Cluster expansion of a lattice gas on the compressed body-centred tetragonal lattice: how to share the energy among clusters

The infinite compressed body-centred tetragonal lattice consists of the integer points (x, y, z) with all three coordinates even or all odd, with metric R² = 2x² + 2y² + z². Each site has an occupation n = 0 or 1, and H = Σ V nᵢnⱼ + Σ W nᵢnⱼnₖ + Σ Y nᵢnⱼnₖnₗ − Σ μ nᵢ, counting each pair once, with couplings labelled by symmetry class. W acts on every image of the triangle (0,0,0), (1,1,1), (0,0,2) (4 per site). Y acts on every image of the tetrahedron (1,1,−1), (0,0,0), (2,0,0), (1,1,1) (4 per site).

class | R² | example | pairs per site
1 | 4 | (0,0,0) to (0,0,2) | 1
2 | 5 | (0,0,0) to (1,1,1) | 4
4 | 12 | (0,0,0) to (2,0,2) | 4

Bound the ground-state energy per site, E₀, for (V₁, V₂, V₄, W, Y, μ) = (3, 2, 1, −1, 1, 26), (10, 5, 4, −3, −2, 30) and (6, 4, 6, −1, −2, 57).

With spatial averages θ = ⟨n⟩, P = ⟨nᵢnⱼ⟩, T = ⟨nᵢnⱼnₖ⟩ and U = ⟨nᵢnⱼnₖnₗ⟩, the energy per site is E = V₁P₁ + 4V₂P₂ + 4V₄P₄ + 4WT + 4YU − μθ. If a cluster's energy ε averages to E over its symmetry images, then E₀ ≥ min ε. Equal shares divide each coefficient by the number of such terms in the cluster. Optimized shares, from a linear program, move weight between terms that are congruent under the lattice's symmetries. Consistent marginals also allow differences of congruent products that are not in H, which average to zero too. Every bound is checked exactly on all states. The clusters need not be nested, and a site's letter also stands for its value.

sites | cluster | terms in θ, P₁, P₂, P₄, T, U | states up to symmetry
6 | a (0,0,0), b (2,0,0), c (1,−1,1), d (1,1,1), e (0,0,2), f (2,0,2) | 6, 2, 8, 2, 4, 2 | 21
8 | a (1,−1,−1), b (1,1,−1), c (0,0,0), d (2,0,0), e (1,−1,1), f (1,1,1), g (0,0,2), k (2,0,2) | 8, 4, 12, 4, 8, 4 | 55
11 | a (1,1,−1), b (0,0,0), c (2,0,0), d (0,2,0), e (2,2,0), f (1,1,1), g (0,0,2), k (2,0,2), l (0,2,2), m (2,2,2), o (1,1,3) | 11, 6, 16, 8, 12, 8 | 246
13 | a (0,0,0), b (2,0,0), c (0,2,0), d (2,2,0), e (1,−1,1), f (−1,1,1), g (1,1,1), k (3,1,1), l (1,3,1), m (0,0,2), o (2,0,2), p (0,2,2), r (2,2,2) | 13, 4, 24, 8, 12, 8 | 708

The 6-site cluster can be checked by hand. The table below lists its states up to symmetry, with their sums of the terms in θ, P₁, P₂, P₄, T, U, and their energies.
For (3, 2, 1, −1, 1, 26), equal shares for (θ, P₁, P₂, P₄, T, U) are (−13/3, 3/2, 1, 2, −1, 2), which gives ε₁ ≥ −40/3. Adding −(1/2)(a + b + e + f) + (c + d) + (2/3)(abc + abd + cef + def) − (2/3)(acd + bcd + cde + cdf), which averages to 0, gives ε₁′ ≥ −37/3.
For (10, 5, 4, −3, −2, 30), equal shares are (−5, 5, 5/2, 8, −3, −4), which gives ε₂ ≥ −15. Adding −(5/2)(a + b + e + f) + 5(c + d) + 5(ab + ef) − 10cd − 5(abc + abd + cef + def) + 5(acd + bcd + cde + cdf), which averages to 0, gives ε₂′ ≥ −10.
For (6, 4, 6, −1, −2, 57), equal shares are (−19/2, 3, 2, 12, −1, −4), which gives ε₃ ≥ −33. Adding −(17/4)(a + b + e + f) + (17/2)(c + d) + 3(ab + ef) − 6cd − 3(abc + abd + cef + def) + 3(acd + bcd + cde + cdf), which averages to 0, gives ε₃′ ≥ −49/2.

abcdef | sums of its terms | 6ε₁ | 6ε₁′ | 2ε₂ | 2ε₂′ | 2ε₃ | 4ε₃′
000000 | 0, 0, 0, 0, 0, 0 | 0 | 0 | 0 | 0 | 0 | 0
000001 | 1, 0, 0, 0, 0, 0 | −26 | −29 | −10 | −15 | −19 | −55
000011 | 2, 0, 0, 0, 0, 0 | −52 | −58 | −20 | −20 | −38 | −98
000100 | 1, 0, 0, 0, 0, 0 | −26 | −20 | −10 | 0 | −19 | −4
000101 | 2, 0, 1, 0, 0, 0 | −46 | −43 | −15 | −10 | −34 | −51
000111 | 3, 0, 2, 0, 0, 0 | −66 | −62 | −20 | −20 | −49 | −98
001100 | 2, 0, 0, 0, 0, 0 | −52 | −40 | −20 | −20 | −38 | −32
001101 | 3, 0, 2, 0, 0, 0 | −66 | −61 | −20 | −15 | −49 | −59
001111 | 4, 0, 4, 0, 0, 0 | −80 | −74 | −20 | −20 | −60 | −98
010001 | 2, 1, 0, 0, 0, 0 | −43 | −49 | −10 | −20 | −32 | −98
010010 | 2, 0, 0, 1, 0, 0 | −40 | −46 | −4 | −14 | −14 | −62
010011 | 3, 1, 0, 1, 0, 0 | −57 | −66 | −4 | −9 | −27 | −93
010101 | 3, 1, 2, 0, 1, 0 | −63 | −63 | −16 | −16 | −45 | −90
010110 | 3, 0, 2, 1, 0, 0 | −54 | −54 | −4 | −4 | −25 | −50
010111 | 4, 1, 3, 1, 1, 0 | −71 | −70 | −5 | −10 | −36 | −89
011101 | 4, 1, 4, 0, 2, 1 | −71 | −73 | −30 | −20 | −66 | −98
011110 | 4, 0, 4, 1, 0, 0 | −68 | −70 | −4 | 6 | −36 | −38
011111 | 5, 1, 6, 1, 2, 1 | −73 | −74 | −14 | −9 | −53 | −89
110011 | 4, 2, 0, 2, 0, 0 | −62 | −74 | 12 | 12 | −16 | −76
110111 | 5, 2, 4, 2, 2, 0 | −76 | −74 | 10 | 0 | −23 | −80
111111 | 6, 2, 8, 2, 4, 2 | −66 | −66 | −8 | −8 | −46 | −92

For (3, 2, 1, −1, 1, 26), take vacancies only where z ≡ 0 mod 3 (3-site cell, space group I4/mmm). Its moments (θ, P₁, P₂, P₄, T, U) are (2/3, 1/3, 1/3, 1/3, 0, 0), so E₀ ≤ −37/3. The table gives a lowest state of each cluster under equal shares, and its lower bounds. Gaps, in brackets, are relative to the ordering energy (a uniformly random configuration’s energy minus this one’s), −19/2 + 37/3 = 17/6. An entry “same” repeats the bound to its left.

sites | lowest state | equal | optimized | marginals
6 | 001111 | −40/3 (35%) | −13 (24%) | −37/3
8 | 11010111 | −41/3 (47%) | −63/5 (9.4%) | −37/3
11 | 11111011111 | −150/11 (46%) | −38/3 (12%) | same
13 | 1111110111111 | −43/3 (71%) | −13 (24%) | −37/3

So E₀ = −37/3. On 6 sites equal shares pick 001111, which, averaged over the cluster's symmetries, gives ⟨c⟩ = 1 but ⟨a⟩ = 1/2, although these are congruent. On 6 sites optimized shares still allow 001111 (1/2) and 110111 (1/2), which give ⟨acd⟩ = 1/4 but ⟨abc⟩ = 1/2.

For (10, 5, 4, −3, −2, 30), take particles only where z ≡ 0 mod 3 (3-site cell, space group I4/mmm). Its moments are (1/3, 0, 0, 0, 0, 0), so E₀ ≤ −10. Gaps, in brackets, are relative to the ordering energy, −11/2 + 10 = 9/2.

sites | lowest state | equal | optimized | marginals
6 | 011101 | −15 (111%) | −25/2 (56%) | −10
8 | 11000011 | −15 (111%) | −45/4 (28%) | −10
11 | 10000111111 | −454/33 (84%) | −45/4 (28%) | −10
13 | 0110111110110 | −205/13 (128%) | −25/2 (56%) | −10

So E₀ = −10.

For (6, 4, 6, −1, −2, 57), take particles only where z ≡ 0, 1 mod 4 (4-site cell, space group P4/nmm). Its moments are (1/2, 0, 1/4, 0, 0, 0), so E₀ ≤ −49/2. Gaps, in brackets, are relative to the ordering energy, −18 + 49/2 = 13/2.

sites | lowest state | equal | optimized | marginals
6 | 011101 | −33 (131%) | −26 (23%) | −49/2
8 | 11000011 | −57/2 (62%) | −101/4 (12%) | −49/2
11 | 10000111111 | −1043/33 (109%) | −101/4 (12%) | −49/2
13 | 0110111110110 | −448/13 (153%) | −26 (23%) | −49/2

So E₀ = −49/2.

The linear programs for the two largest clusters took 0.09 s on 11 sites and 0.3 s on 13 sites.